Sums of squares for a spin-½ chain with XZX, XX and ZZ terms

Each site n ∈ ℤ has a spin ½, with Pauli matrices Xₙ, Yₙ, Zₙ, and

H = Σₙ [XₙZₙ₊₁Xₙ₊₂ − 2 XₙXₙ₊₁ + 0.5 ZₙZₙ₊₁].

Bound the ground-state energy per site, e, by writing H as a constant plus squares.

Bounds are rounded outwards (lower ones down, upper ones up), but values after ≈ are rounded to the nearest. Gaps come from the printed numbers.

Term by term, e ≥ −3.5. Anticommuting terms do better: (X₁Z₂X₃ − 2X₁X₂ + 0.5Z₂Z₃)² = 5.25, so e ≥ −√5.25 ≥ −2.292.

A square A†A has a nonnegative mean, and a Pauli string's lies in [−1, 1]. Write ≃ for equality once summed over translates.
A = 1 + iX₁Y₂ − 4iX₂Y₃ − 3X₁Z₂X₃ + 5X₂Z₃X₄ has A†A = 52 − 6X₂X₃ − 40X₃X₄ − 6X₁Z₂X₃ + 10X₂Z₃X₄ − 30X₁Y₂Y₃X₄ − 10X₁Z₂Z₃X₄ ≃ 52 − 46X₁X₂ + 4X₁Z₂X₃ − 30X₁Y₂Y₃X₄ − 10X₁Z₂Z₃X₄.
B = 12 − iX₁Y₂ − 11X₃X₄ + 3Z₄Z₅ + 3X₂Z₃X₄ + 3X₃Z₄X₅ has B†B = 293 − 264X₃X₄ + 72Z₄Z₅ + 72X₂Z₃X₄ + 72X₃Z₄X₅ + 6X₁Z₂Z₃X₄ + 18X₂Y₃Y₄X₅ ≃ 293 − 264X₁X₂ + 72Z₁Z₂ + 144X₁Z₂X₃ + 18X₁Y₂Y₃X₄ + 6X₁Z₂Z₃X₄.
The summand of H is then ≃ (1/244) A†A + (5/732) B†B − 1621/732 − (1/122) X₁X₂ + (1/122) Z₁Z₂, so e ≥ −1621/732 − 1/122 − 1/122 = −1633/732 ≈ −2.2309.

Matrix-product states of bond dimension χ give e ≤ −2.16904 (χ = 2) and −2.16912 (χ = 4 to 32). From its unrounded means, the best has ⟨A†A⟩ = 4.22 and ⟨B†B⟩ = 5.37. With their weights these contribute 0.0173 + 0.0367 = 0.0540 to its excess of about 0.0618 over −1633/732, and the leftover strings the rest. The best product state found has −2.09317, which puts the correlation energy at about 0.07595. Gaps to −2.16912 below are fractions of that.

A semidefinite program finds the best squares built from all strings, of limited length, in a window of sites, with leftover terms of H bounded by their size:

most factors | most sites spanned | window | strings | e ≥ | gap | time
1 | 1 | 4 | 13 | −3.5 | 18× | 0.01 s
1 | 1 | 12 | 37 | −3.5 | 18× | 0.02 s
2 | 2 | 4 | 40 | −2.218 | 64% | 0.01 s
2 | 2 | 10 | 112 | −2.185 | 21% | 0.08 s
2 | 3 | 6 | 100 | −2.1750 | 7.7% | 0.06 s
3 | 3 | 4 | 112 | −2.218 | 64% | 0.04 s
3 | 3 | 6 | 208 | −2.1715 | 3.1% | 0.5 s
2 | 3 | 10 | 184 | −2.1738 | 6.2% | 0.4 s
3 | 3 | 8 | 304 | −2.16991 | 1.0% | 3 s
3 | 4 | 6 | 397 | −2.1713 | 2.9% | 3 s

So −2.16991 ≤ e ≤ −2.16912. The lower bound comes from the row (3, 3, 8), by a separate certificate that is not printed.

uncertified mean | best row's optimum | trial state
XₙZₙ₊₁Xₙ₊₂ | −0.277 | −0.275
XₙXₙ₊₁ | 0.910 | 0.912
ZₙZₙ₊₁ | −0.145 | −0.141
XₙYₙ₊₁Yₙ₊₂Xₙ₊₃ | 0.206 | 0.202
XₙZₙ₊₁Zₙ₊₂Xₙ₊₃ | −0.135 | −0.131